Effective mass along ∇y from the ground state's density, in an orthorhombic lattice with space group Pcca

In the infinite continuum, H = −∇² + (∇²√ρ)/√ρ has ground state √ρ, where

ρ = 1 + 0.2 C₁ − 0.4 C₂ − 0.6 C₃
C₁ = cos y
C₂ = cos x sin y sin z
C₃ = sin x sin 2z

The coordinates are the phases of the reciprocal basis vectors, in which ∇² = ∂x² + 1.5∂y² + 2∂z². For small k along ∇y the lowest band is φ|k|². Bound φ = m/m*, which is also a mean-field condensate's superfluid fraction at this density.

Bounds are rounded outwards (lower ones down, upper ones up). Percentages come from the printed numbers.

For periodic u, the state √ρ exp(iκ(y + u)) has energy κ²J, where J = ⟨ρ|∇(y + u)|²⟩ is a mean over the cell. The best u is exact to order κ², so φ = min J/1.5. Subdividing the cell proves 0.19 ≤ ρ ≤ 1.81, so φ ≥ 0.19. By Cauchy–Schwarz, any conserved current also gives a lower bound. A uniform one gives φ ≥ 1/⟨1/ρ⟩ ≥ 0.83, and straight streamlines (Leggett) the mean of each line's harmonic mean, φ ≥ 0.95. At fixed y, ρ averages to 1 + 0.2 cos y, so the best u(y) gives the harmonic mean of that, φ ≤ 0.980.

Any u has a residual r = ∇·ρ∇(y + u), and correcting it would lower J by exactly ⟨r (−∇·ρ∇)⁻¹ r⟩. Replacing ρ there by its extremes puts the minimum between J − R/0.19 and J − R/1.81, where R = ⟨r (−∇²)⁻¹ r⟩. These eleven waves are needed, with −∇²f = tf:

wave | t | mean square
f₁ = sin y | 1.5 | 1/2
f₂ = cos x cos y sin z | 4.5 | 1/8
f₃ = cos x sin z | 3 | 1/4
f₄ = sin 2y | 6 | 1/2
f₅ = sin 2x cos y cos z | 7.5 | 1/8
f₆ = cos x cos 2y sin z | 9 | 1/8
f₇ = cos 2x sin 2y | 10 | 1/4
f₈ = sin x sin y sin 2z | 10.5 | 1/8
f₉ = sin 2y cos 2z | 14 | 1/4
f₁₀ = cos 2x sin 2y cos 2z | 18 | 1/8
f₁₁ = sin 2x cos y cos 3z | 23.5 | 1/8

∇y·∇C₁ = −1.5 f₁, ∇y·∇C₂ = 1.5 f₂ and ∇y·∇C₃ = 0. So u = 0 has r = −0.3 f₁ − 0.6 f₂ and R = 0.3²×(1/2)/1.5 + 0.6²×(1/8)/4.5 ≈ 0.04000, giving 0.859 ≤ φ ≤ 0.986, which gains nothing from below. Next vary u in f₁ and f₂.

−∇·(C₁∇f₁) = (3/2) f₄
−∇·(C₂∇f₁) = −(3/2) f₆
−∇·(C₃∇f₁) = (3/2) f₈
−∇·(C₁∇f₂) = (3/2) f₃ + 3 f₆
−∇·(C₂∇f₂) = (3/8) f₄ + (5/8) f₇ − (7/8) f₉ − (9/8) f₁₀
−∇·(C₃∇f₂) = (3/8) f₅ − (19/8) f₁₁

With coefficients c₁ and c₂, J = 1.5 + 0.3 c₁ + 0.15 c₂ + 0.75 c₁² + 0.5625 c₂². Near its minimum, u = −0.2 f₁ − 0.13 f₂ has J ≈ 1.46001 and
r = −0.015 f₂ + 0.039 f₃ + 0.0405 f₄ − 0.02925 f₅ + 0.198 f₆ − 0.0325 f₇ − 0.18 f₈ + 0.0455 f₉ + 0.0585 f₁₀ + 0.18525 f₁₁.
Then R ≈ 0.00148 (its largest parts being 37% from f₆, 26% from f₈ and 12% from f₁₁), so 0.9681 ≤ φ ≤ 0.9728. The best u has the symmetry of ∇y·∇ρ, and all such waves up to a cutoff give:

symmetrized waves in u | J/1.5 ≤ | φ ≥ | φ ≤ | width/(1 − φ) | time
3 with t ≤ 4.5 | 0.9733 | 0.9683 | 0.9728 | 16% | 1 ms
7 with t ≤ 7.5 | 0.9732 | 0.9687 | 0.9727 | 14% | 0.8 ms
16 with t ≤ 13.5 | 0.9725 | 0.9711 | 0.9724 | 4.7% | 0.9 ms
37 with t ≤ 24 | 0.97225 | 0.97194 | 0.97221 | 0.97% | 1 ms
82 with t ≤ 41.5 | 0.972188 | 0.972111 | 0.972180 | 0.25% | 2 ms
181 with t ≤ 71 | 0.972172 | 0.972153 | 0.972170 | 0.061% | 4 ms
400 with t ≤ 120.5 | 0.9721677 | 0.9721654 | 0.9721674 | 0.0072% | 12 ms

So 1.0286294 ≤ m*/m ≤ 1.0286316. Second order in ρ − 1 gives 1 − 0.04000/1.5, which is provably too high, by about 4.2% of 1 − φ. Along ∇x, φ lies in [0.9844, 0.9845], so that direction is lighter. Along ∇z, φ lies in [0.9007, 0.9011], so that direction is heavier.

Changing the modulation gives:

ρ | second order | certified φ
1 + 0.1 C₁ − 0.2 C₂ − 0.3 C₃ | 0.9933 | [0.9932, 0.9933]
1 − 0.4 C₂ − 0.6 C₃ | 0.9933 | [0.9930, 0.9931]
1 + 0.2 C₁ − 0.6 C₃ | 0.9800 | [0.9794, 0.9795]
1 + 0.2 C₁ − 0.4 C₂ | 0.9733 | [0.9726, 0.9727]